Weighted Anderson clusters for a spin-(½, ½, ½, 1) Heisenberg strip with four sites and one heptagon per cell

Each cell n ∈ ℤ has spins aₙ, bₙ, cₙ and dₙ of lengths ½, ½, ½ and 1 (ħ = 1), and

H = Σₙ [−0.5 (aₙ·bₙ + aₙ·dₙ + dₙ·aₙ₊₁ + cₙ·cₙ₊₁) + bₙ·cₙ].

Bound the ground-state energy per cell, e, by sharing each coupling among its copies in a finite cluster, equally and then optimally.

Gaps and percentage ranges come from the printed, rounded bounds, and the ranges are rounded outwards (lower ends down, upper ends up).

If the translates of K add up to H, then e is at least K's lowest level. All bounds are verified and rounded outwards. On the consecutive sites c₁, d₁, a₂, b₂, c₂, d₂ (written c₁…d₂), equal shares give

K = −(1/2) (a₂·b₂ + a₂·d₂ + d₁·a₂ + c₁·c₂) + b₂·c₂.

The sectors of K begin at −0.866 for total spin 0 (6 multiplets), −1.095 for 1 (13), −1.339 for 2 (11), −1.297 for 3 (5) and −0.5 for 4 (1). So e ≥ −1.339.

On b₁…d₂, equal shares give

K = −(1/2) (a₂·b₂ + a₂·d₂ + d₁·a₂ + c₁·c₂) + (1/2) (b₁·c₁ + b₂·c₂).

The sectors of K begin at −0.847 for total spin ½ (19 multiplets), −1.087 for 3/2 (24), −1.33205 for 5/2 (16), −0.973 for 7/2 (6) and −0.5 for 9/2 (1). So e ≥ −1.333.

The lowest multiplet has ⟨b₁·c₁⟩ = −0.72 and ⟨b₂·c₂⟩ = −0.67. To first order, moving part of a positive coupling to a copy with a higher mean raises the level. Optimizing and rounding gives

K = −0.5 a₂·b₂ − 0.5 a₂·d₂ − 0.5 d₁·a₂ + 0.1 b₁·c₁ + 0.9 b₂·c₂ − 0.5 c₁·c₂.

The sectors of K begin at −1.002 for total spin ½, −1.246 for 3/2, −1.322 for 5/2, −1.204 for 7/2 and −0.5 for 9/2. So e ≥ −1.322.

Matrix-product states of bond dimension χ give e ≤ −1.293 (χ = 2), −1.3047 (χ = 4) and −1.3050 (χ = 8 to 48). For 11 of the 20 clusters tried, picked by their results, the table has the lower bound with equal shares, that level's total spin, and the bound with optimized shares. A gap is the distance to −1.3050 as a fraction of |e| ≈ 1.3050.

cluster | spins | states | equal shares | total spin | gap | optimized | gap | time
c₁…d₂ | 6 | 144 | −1.339 | 2 | 2.6% | −1.339 | 2.6% | 0.01 s
a₁…c₂ | 7 | 192 | −1.321 | 2 | 1.2% | −1.321 | 1.2% | 0.01 s
a₁…d₂ | 8 | 576 | −1.321 | 3 | 1.2% | −1.320 | 1.1% | 0.05 s
c₁…c₃ | 9 | 1152 | −1.325 | 5/2 | 1.5% | −1.318 | 1.0% | 0.1 s
a₁…b₃ | 10 | 2304 | −1.345 | 4 | 3.1% | −1.320 | 1.1% | 0.1 s
b₁…c₃ | 10 | 2304 | −1.323 | 3 | 1.4% | −1.3092 | 0.32% | 0.1 s
c₁…d₃ | 10 | 3456 | −1.323 | 7/2 | 1.4% | −1.317 | 0.92% | 0.2 s
d₁…a₄ | 10 | 3456 | −1.321 | 9/2 | 1.2% | −1.320 | 1.1% | 0.2 s
a₁…c₃ | 11 | 4608 | −1.3137 | 7/2 | 0.67% | −1.3087 | 0.28% | 0.3 s
a₁…d₃ | 12 | 13824 | −1.3134 | 9/2 | 0.64% | −1.3087 | 0.28% | 1 s
d₁…c₄ | 12 | 13824 | −1.3134 | 9/2 | 0.64% | −1.3087 | 0.28% | 1 s

So −1.3087 ≤ e ≤ −1.3050. The lower bound comes from the row d₁…c₄, whose shares are listed below. Optimized, b₁…c₃ already beats the −1.3134 of twelve spins with equal shares. The cluster a₁…b₃, which cuts d₀·a₁, c₀·c₁ on the left and a₃·d₃, b₃·c₃, c₂·c₃ on the right, leaves an optimized gap of 0.0150, which is 3.6 times the 0.0042 of b₁…c₃, which cuts a₁·b₁, a₁·d₁, c₀·c₁ on the left and a₃·d₃, c₃·c₄ on the right. On b₁…c₃ optimizing gains 0.0138. With the rest kept equal, reweighting aₙ·bₙ, dₙ·aₙ₊₁ and cₙ·cₙ₊₁ alone recovers 3% of the unrounded gain; bₙ·cₙ alone, 72% (separate gains need not add up).

On d₁…c₄, the rounded shares below, listed from left to right, prove e ≥ −1.3087. At the optimum, some state of the lowest level gives all copies of a term one mean. The means are uncertified.

term | copies' means at equal shares | new shares | common mean at the optimum | trial state
aₙ·bₙ | 0.12, 0.12, 0.13 | −0.04, −0.43, −0.03 | 0.124 | 0.122
aₙ·dₙ | 0.50, 0.50 | 0, −0.5 | 0.497 | 0.497
dₙ·aₙ₊₁ | 0.50, 0.50, 0.49 | −0.04, −0.46, 0 | 0.497 | 0.497
bₙ·cₙ | −0.71, −0.68, −0.70 | 0.12, 0.77, 0.11 | −0.697 | −0.701
cₙ·cₙ₊₁ | 0.12, 0.12 | −0.25, −0.25 | 0.106 | 0.093

The classical energy is −1, so fluctuations deepen it by 30.5 to 30.9%. Linear spin-wave theory gives −1.1778, above [−1.3087, −1.3050].

With coupling J on aₙ·bₙ, aₙ·dₙ, dₙ·aₙ₊₁ and cₙ·cₙ₊₁, the cluster b₁…d₂ has these rounded best shares. The upper bounds use χ ≤ 16.

J | equal-share bound | shares of bₙ·cₙ | e ≥ | e ≤
−0.25 | −1.0245 | 1/12, 11/12 | −1.0201 | −1.0148
−0.75 | −1.662 | 1/6, 5/6 | −1.646 | −1.617
−1 | −2.005 | 0.25, 0.75 | −1.986 | −1.949
−1.5 | −2.717 | 0.25, 0.75 | −2.691 | −2.645